A sum of squares for a Heisenberg magnet on a hexagon

Site i has spin sᵢ and spin vector Sᵢ (ħ = 1). Enclose the lowest eigenvalue E₀ of
  H = 3S₁·S₂ + 2S₁·S₆ + 4S₂·S₃ + 2S₃·S₄ + 4S₄·S₅ + 3S₅·S₆, with all spins 1/2

Bounds are rounded outwards (lower ones down, upper ones up). Percentages come from the rounded numbers as printed.

The aim is to write the energy as a constant plus squares A†A, whose means cannot be negative. Write [i j] for 4Sᵢ·Sⱼ. For spins ½, [i j]² = 3 − 2[i j] and [i j][j k] + [j k][i j] = 2[i k]. H is unchanged by the site permutation (1 6)(2 5)(3 4). Average the ground state over the group that this generates, and write ≃ between operators that then have equal means. Let K = 4H ≃ 6[1 2] + 2[1 6] + 8[2 3] + 2[3 4], and take
  A₁ = 12 + 2[1 2] + 4[2 3] + [3 4]
    A₁² = 207 + 40[1 2] + 64[2 3] + 22[3 4] + 16[1 3] + 4[1 2][3 4] + 8[2 4]
  A₂ = 9 + 3[1 6] + [3 6] + 2[5 6]
    A₂² = 123 + 36[1 6] + 16[3 6] + 28[5 6] + 6[1 3] + 12[1 5] + 4[3 5] ≃ 123 + 36[1 6] + 16[1 4] + 28[1 2] + 6[1 3] + 12[1 5] + 4[2 4]
  A₃ = 2[1 2] + 4[1 3] + [2 3] − 2[3 4]
    A₃² = 75 + 14[2 3] − 28[1 3] − 8[1 2][3 4] − 16[1 4] − 4[2 4] − 8[3 4]
Let W = 2A₁² + A₂² + A₃², and compare it with the energy term by term:
operator | coefficient in W | in 18K
[1 2] | 2·40 + 28 = 108 | 108
[1 6] | 36 | 36
[2 3] | 2·64 + 14 = 142 | 144
[3 4] | 2·22 − 8 = 36 | 36
[1 3] | 2·16 + 6 − 28 = 10 | 0
[1 2][3 4] | 2·4 − 8 = 0 | 0
[2 4] | 2·8 + 4 − 4 = 16 | 0
[1 4] | 16 − 16 = 0 | 0
[1 5] | 12 | 0
1 | 2·207 + 123 + 75 = 612 | 0
So 18K ≃ W − 612 + 2[2 3] − 10[1 3] − 16[2 4] − 12[1 5]. As ⟨W⟩ ≥ 0 and each bracket is −3 or 1, 4E₀ ≥ (−612 − 6 − 10 − 16 − 12)/18 = −328/9 ≥ −36.4445.

For an upper bound, take 3a + 4b − c, where a = (1,2)(3,4)(5,6), b = (1,6)(2,3)(4,5), c = (1,3)(2,5)(4,6) are products of singlets (↑↓ − ↓↑)/√2. Between two of them, Sᵢ·Sⱼ is −3/4 or 3/4 times the overlap if their bonds link i to j in an odd or even number of steps, and otherwise 0. So
  ⟨a|H|a⟩ = (3/4)(−3 − 2 − 3) = −6
  ⟨a|b⟩ = 1/4, ⟨a|H|b⟩ = (3/16)(−3 − 2 − 4 − 2 − 4 − 3) = −27/8
  ⟨a|c⟩ = 1/4, ⟨a|H|c⟩ = (3/16)(−3 − 2 + 4 − 2 + 4 − 3) = −3/8
  ⟨b|H|b⟩ = (3/4)(−2 − 4 − 4) = −15/2
  ⟨b|c⟩ = 1/4, ⟨b|H|c⟩ = (3/16)(3 − 2 − 4 − 2 − 4 + 3) = −9/8
  ⟨c|H|c⟩ = (3/4)(0) = 0
and ⟨H⟩ = [9·(−6) + 24·(−27/8) − 6·(−3/8) + 16·(−15/2) − 8·(−9/8)]/[9 + 24·(1/4) − 6·(1/4) + 16 − 8·(1/4) + 1] = −325/38 ≤ −8.5526.

Hence −9.1112 ≤ E₀ ≤ −8.5526, a gap of 6.5% of the trial energy's depth below the spectrum's mean (at 0). Numerically (uncertified) E₀ ≈ −8.6063, so the lower bound has 90% of the slack.